28 + 1 unequal charges on the sphere S⁴ with the logarithmic repulsion −ln r

29 classical particles lie on the unit sphere in ℝ⁵: 28 of kind A with charge q = 1 and 1 of kind B with charge q = 2. A pair at chord distance r has the energy qq′ times −ln r. Enclose the lowest total energy E₀.

Bounds are rounded outwards (lower ones down, upper ones up). Unless stated otherwise, gaps come from the printed bounds, and shares of the gap are rounded so that they add up.

With t = x·y = 1 − r²/2, two unit charges have f(t) = −½ ln(2 − 2t). The zonal polynomials of S⁴ are P₁ = t, P₂ = (5t² − 1)/4, P₃ = (7t³ − 3t)/4, P₄ = (21t⁴ − 14t² + 1)/8, … By the addition theorem, Σ_ij z_i z_j P_k(t_ij) ≥ 0 for any weights z.

First take z = q. Then any h = Σ c_k P_k ≤ f with c₁, c₂, … ≥ 0 gives E₀ ≥ [900c₀ − 32h(1)]/2, as Σq = 30 and Σq² = 32. That is the Delsarte–Yudin problem for M = 225/8 ≈ 28.125 equal particles. If their low multipoles vanished, a particle's partners would have Σ t^j = M⟨t^j⟩ − 1, with the uniform average ⟨t^j⟩, that is −1, 4.625, −1, 1.4107, −1, … The best h of degree m touches f at the nodes t of their Gauss or Radau rule, with weights w, and proves 16 Σ w f. The table uses the unrounded t and w.
m | t (w) | f(t) | lower bound
1 | −0.037 (27.13) | −0.3647 | −158.3
2 | −1 (4.18), 0.139 (22.94) | −0.6931, −0.2719 | −146.20
3 | −0.505 (11.81), 0.324 (15.31) | −0.5510, −0.1505 | −141.021
4 | −1 (0.87), −0.393 (12.79), 0.363 (13.47) | −0.6931, −0.5123, −0.1207 | −140.471

A single h touches f at the same t for all pairs, whatever their charges. Instead give pairs of the kinds a and b their own h_ab = c_ab + Σ G_k[a, b] P_k ≤ f. If the matrices G_k are positive semidefinite, each multipole term T_k = ½ Σ_ij q_i q_j G_k[a_i, a_j] P_k(t_ij) is nonnegative, and E is a constant plus Σ_pairs qq′(f − h_ab) + Σ T_k. A certificate of degree 4, checked in interval arithmetic, is
h_AA = −0.287113 + 0.58374 P₁ + 0.26005 P₂ + 0.1153 P₃ + 0.03293 P₄
h_AB = −0.291529 + 0.5663 P₁ + 0.23096 P₂ + 0.08441 P₃ + 0.01551 P₄
The lone B has no pair of its own, and G_k[B, B] = 0.54939, 0.20513, 0.0618, 0.00731. The G_k pass an exact positivity test, with determinants 5.2×10⁻⁶, 1.5×10⁻⁶, 4.9×10⁻⁷, 1.6×10⁻⁷. The constant is qq′c_ab for each pair, less ½q² Σ_k G_k[a, a] for each particle:
E₀ ≥ 378 × (−0.287113) + 56 × (−0.291529) − 14 × 0.99202 − 2 × 0.82363 = −140.389878.

Semidefinite programs give the best certificates. The middle columns are the dual optimum's nearest shell with at least 0.05 partners, as t (partners), and are uncertified.
degree | A around A | A around B | lower bound | seconds
1 | −0.032 (27) | −0.069 (28) | −158.3 | 0.05
2 | 0.147 (22.79) | 0.084 (24.03) | −146.17 | 0.07
4 | 0.383 (13.02) | 0.223 (17.6) | −140.389 | 0.1
5 | 0.381 (13.08) | 0.246 (16.46) | −140.382 | 0.2
9 | 0.381 (13.06) | 0.243 (16.58) | −140.381 | 0.3
16 | 0.381 (13.06) | 0.243 (16.58) | −140.381 | 0.4

The best of 800 numerical descents has its nearest pairs in these ranges (up to four in a row).
pairs | t (partners) | energy of all such pairs
A around A | 0.49 to 0.3 (10.86), 0.24 to 0.11 (2.07), 0.03 (0.29), −0.06 (0.43) | −120.6551
A around B | 0.33 to 0.23 (13), 0.02 (4), −0.11 (1), −0.52 to −0.53 (8) | −19.5396
So −140.381 ≤ E₀ ≤ −140.194. Relative to the correlation energy (the 20.20 saved over random positions), the gap is 1.4% with a single h of degree 4, and with matrices 90% at degree 1, 30% at 2, 0.97% at 4, 0.93% at 5, 0.93% at 9 and 0.93% at 16.

From unrounded values, the last gap comes from f − h on AA pairs (47%), T₄ (27%), T₅ (11%), f − h on AB pairs (7%) and other terms, each no larger (8% in all). In the degree-16 certificate, the top eigenvectors of G₁, G₂, …, times the charges, weight a B 1.93, 1.74, 1.36, 0.68 times as much as an A, against the charge ratio 2.